A spin-1 Coulomb problem with Rashba coupling, in an in-plane Zeeman field

In effective atomic units, H = ½p² + 1.5(S_xp_y − S_yp_x) − 0.25S_x − 1/r, with spin-1 matrices S. Enclose E, the lowest level with even parity under x → −x combined with 2S_x² − 1, in the 2D continuum.

Bounds are rounded outwards (lower ones down, upper ones up). Gaps and percentages come from the printed numbers.

Without the attraction, H₀ has the lowest band ½p² − √((1.5p_y − 0.25)² + (1.5p_x)²). At its minimum the spin lies along the field, and the energy is E₀ = −1.5²/2 − 0.25 = −1.375. Below, a label (m, spin) stands for its normalized projection on the mirror sector, so that m = 0 with +1 has the spinor (|+1⟩ + |−1⟩)/√2.

Absorbing the coupling into a matrix gauge field costs at most (2.25 + 2.25)/2, so the diamagnetic inequality gives E ≥ −2 − 2.25 − 0.25 = −4.5. Giving 0.285p² to the attraction puts its lowest level in this sector, n = 1/2, at −2/0.57. Then the band of H₀ − 0.285p² starts at −1.5²/0.86 − 0.25 = −493/172. Together, E ≥ −6.376. From above, the trial function e^(−λr) with n, m, spin = 1/2, 0, 0 has ⟨H⟩ = 0.5λ² − 2λ, and λ = 2 gives E ≤ −2.

To prove E ≥ ε, show that H − ε has no negative eigenvalue. For a share t of the kinetic energy, write H − ε = [t(p² + λ²)/2 − 1/r] + W. The bracket is diagonal in the Sturmians, which are Coulomb functions with the common exponent λ and ⟨1/r⟩ = 1. Its entries are tλn − 1, with n = radial nodes + |m| + ½, so only the first few are negative. If W ≥ 0, then W ≥ WP(PWP)⁻¹PW for any projector P (Aronszajn), and with P on a few Sturmians that leaves a finite matrix.

Now P takes all Sturmians with n ≤ N. The upper bound is Rayleigh–Ritz's in the same shells, with its own λ, and both are checked in interval arithmetic.
N | functions | λ | t | lower | upper | gap/binding | seconds, given λ
1/2 | 2 | 2.8 | 0.48 | −4.33 | −2.2 | 0.84 | 0.01
3/2 | 7 | 2.8 | 0.437 | −3.968 | −3.78 | 0.074 | 0.01
5/2 | 15 | 2.8 | 0.43 | −3.9143 | −3.890 | 0.0096 | 0.01
9/2 | 40 | 2.8 | 0.429 | −3.906978 | −3.90671 | 1.1e-4 | 0.02
13/2 | 77 | 2.8 | 0.429 | −3.90689651 | −3.9068938 | 1.1e-6 | 0.02
19/2 | 155 | 2.8 | 0.42 | −3.9068956973 | −3.9068956947 | 1.0e-9 | 0.03
The binding energy obeys 2.5318956947 ≤ E₀ − E ≤ 2.5318956973, and relative gaps use its lower end. The earlier lower bounds fall short of the best upper one by 23% (diamagnetic inequality) and 97.5% (shared kinetic energy).

Keeping only the lowest angular momenta, at N = 9/2 and the same λ, with t searched afresh:
max abs(m) | its weight in ψ at N = 19/2 (uncertified) | lower | upper
0 | 0.7215 | −4.26 | −2.2
1 | 0.2741 | −3.9154 | −3.888
2 | 0.0043 | −3.906983 | −3.90668
3 | 6.5e-6 | −3.906978 | −3.90671

The best Ritz function's moments (uncertified), with the first trial's in brackets, are ⟨1/r⟩ ≈ 4.38 (4.00), ⟨r⟩ ≈ 0.440 (0.500), ⟨S_xp_y − S_yp_x⟩ ≈ −2.11 (0) and ⟨S_x⟩ ≈ 0.551 (0).

Varying the Zeeman field:
Zeeman field | E₀ | binding at least | at most
0 | −1.125 | 2.7053 | 2.7056
0.125 | −1.25 | 2.6012 | 2.6013
0.25 | −1.375 | 2.5318 | 2.5319
0.5 | −1.625 | 2.4515 | 2.4516
1 | −2.125 | 2.3735 | 2.3736

The sector's lowest level of H + gS_x is concave in g, and its slope is the mean ⟨S_x⟩. So the chords between lower bounds at ±g and E ≤ −3.9068956947 enclose that mean.
g | lower at g | lower at −g | mean ≥ | ≤
0.07 | −3.8721930681 | −3.9485895506 | 0.495 | 0.596
0.007 | −3.9030768817 | −3.9107840483 | 0.5455 | 0.5555
0.0008 | −3.9064557033 | −3.9073365995 | 0.5499 | 0.5512